Temple's bound with a proved gap for an 11-site piece of the triangular lattice in the Hubbard model

The sites, with one orbital each, lie on a triangular grid:

   1   2   3
 4   5       6   7
   8       9  10  11

The 16 nearest-neighbour bonds are 1–2–3, 4–5, 6–7, 9–10–11, 1–4, 1–5, 2–5, 3–6, 4–8, 5–8, 6–9, 6–10, 7–10 and 7–11. The Hamiltonian is H = −Σ tᵢⱼhᵢⱼ + U Σ nᵢ↑nᵢ↓, where hᵢⱼ = Σσ (c†ᵢσ cⱼσ + h.c.) hops along a bond. The hopping tᵢⱼ is 2 on 5–8, and 1 on the other bonds, with U = 1.

With seven electrons and total spin 1/2, this finite lattice model has 29,040 multiplets, with energies E₀ ≤ E₁ ≤ …. We bound E₀ from both sides, using only products of the Hamiltonian with vectors.

Bounds are rounded outwards: lower ones (including Temple's ρ) down, and upper ones (the mean energies) up. Differences and percentages come from the printed numbers.

Temple's inequality says that a state with mean energy m and variance σ² gives E₀ ≥ m − σ²/(ρ − m), provided that m < ρ ≤ E₁. It follows from ⟨(H − E₀)(H − ρ)⟩ ≥ 0. A Ritz value for E₁ is an upper bound, so it can't serve as ρ. But the repulsion is positive, so no level Eⱼ falls as U grows, and at U = 0 all are known. The one-electron levels are −3.4515, −3.0170, −1.2607, −0.6352, −0.1664, 0.3345, 0.7879, 1.4752, 1.5659, 2 and 2.3673. Listing their occupations from the lowest up, the free doublets begin:

level | occupations | energy
E₀ | 2221 | −16.0936
E₁ | 22201 | −15.6248
E₂ | 2212 | −15.4681
E₃ | 222001 | −15.1239
E₄–E₅ | 22111 | −14.9993
E₆ | 2220001 | −14.6705

The free E₁ gives ρ = −15.625, but at U = 1 the best trial state has m = −15.0841424, which is above it. So start from E₆ ≥ −14.671 and raise U in steps, with the start and the steps planned from the numerical low spectrum up to the final U. Eⱼ ≥ x means that at most j levels lie below x, so finding i of them in a window under x leaves at most j − i below the window, there and at all larger U. Residuals verify each value to 10⁻⁴ (0.6 s in all, without the planning).

U | known | eigenvalues found below that | conclusion
0.25 | E₆ ≥ −14.671 | −14.7212, −14.7342, −14.8424 | E₃ ≥ −14.843
0.55 | E₃ ≥ −14.843 | −14.8936 | E₂ ≥ −14.894
0.65 | E₂ ≥ −14.894 | −14.9311 | E₁ ≥ −14.932

So ρ = −14.932 is valid at U = 1, whereas such a chain from E₃ or E₄ is estimated to end near −15.19 or −15.08. The trial states are Lanczos vectors grown from the free ground doublet, which has Σ⟨nᵢ↑nᵢ↓⟩ = 2×0.047 + 0.177 + 0.151 + 0.134 + 0.120 + 0.081 + 0.129 + 0.044 + 0.100 + 0.085 = 1.115, and so m ≈ −16.0936 + 1×1.115. The tridiagonal matrix begins with −14.98, −7.61, −6.77, −4.31, −2.34 on its diagonal and 0.80, 2.80, 4.02, 6.27 beside it. Lehmann's bound is Temple's for the vector of the same Krylov space that makes it highest. Widths are shares of the 0.106 that m gains in all.

Lanczos steps | m ≥ E₀ | σ² | ρ − m | Temple | width | Lehmann | width
0 | −14.9782 | 0.642 | 0.0462 | −28.9 | 13134% | −28.9 | 13134%
1 | −15.064 | 0.0896 | 0.132 | −15.75 | 647% | −15.67 | 572%
2 | −15.0767 | 0.0274 | 0.1447 | −15.27 | 182% | −15.22 | 135%
3 | −15.0799 | 0.0147 | 0.1479 | −15.180 | 94% | −15.138 | 55%
4 | −15.0817 | 0.00694 | 0.1497 | −15.129 | 45% | −15.107 | 24%
6 | −15.0830 | 0.00321 | 0.1510 | −15.105 | 21% | −15.0912 | 7.7%
8 | −15.0836 | 0.00135 | 0.1516 | −15.0926 | 8.5% | −15.0869 | 3.1%
10 | −15.0839 | 0.000594 | 0.1519 | −15.0879 | 3.8% | −15.0853 | 1.3%
12 | −15.08406 | 0.000254 | 0.15206 | −15.0858 | 1.6% | −15.08458 | 0.49%
15 | −15.084127 | 0.000080 | 0.152127 | −15.08466 | 0.50% | −15.08428 | 0.14%
20 | −15.0841424 | 0.0000012 | 0.1521424 | −15.084151 | 0.0081% | −15.084148 | 0.0053%

Taking E₀ ≈ −15.0841424, after two steps the upper bound is off by 0.0074 and Temple's by 0.19. The inequality allows the admixed states to sit at ρ, 0.152 above E₀, while their typical excitation energy σ²/(m − E₀) is 0.0274/0.0074 ≈ 3.7. The numerical E₁ ≈ −14.599 in place of ρ would narrow Temple's last bracket by a factor of 3.19. Temple's last bound is −15.084151, and Lehmann's best gives −15.084148 ≤ E₀ ≤ −15.0841424. This doublet is nondegenerate, with the next at least 0.1521424 higher.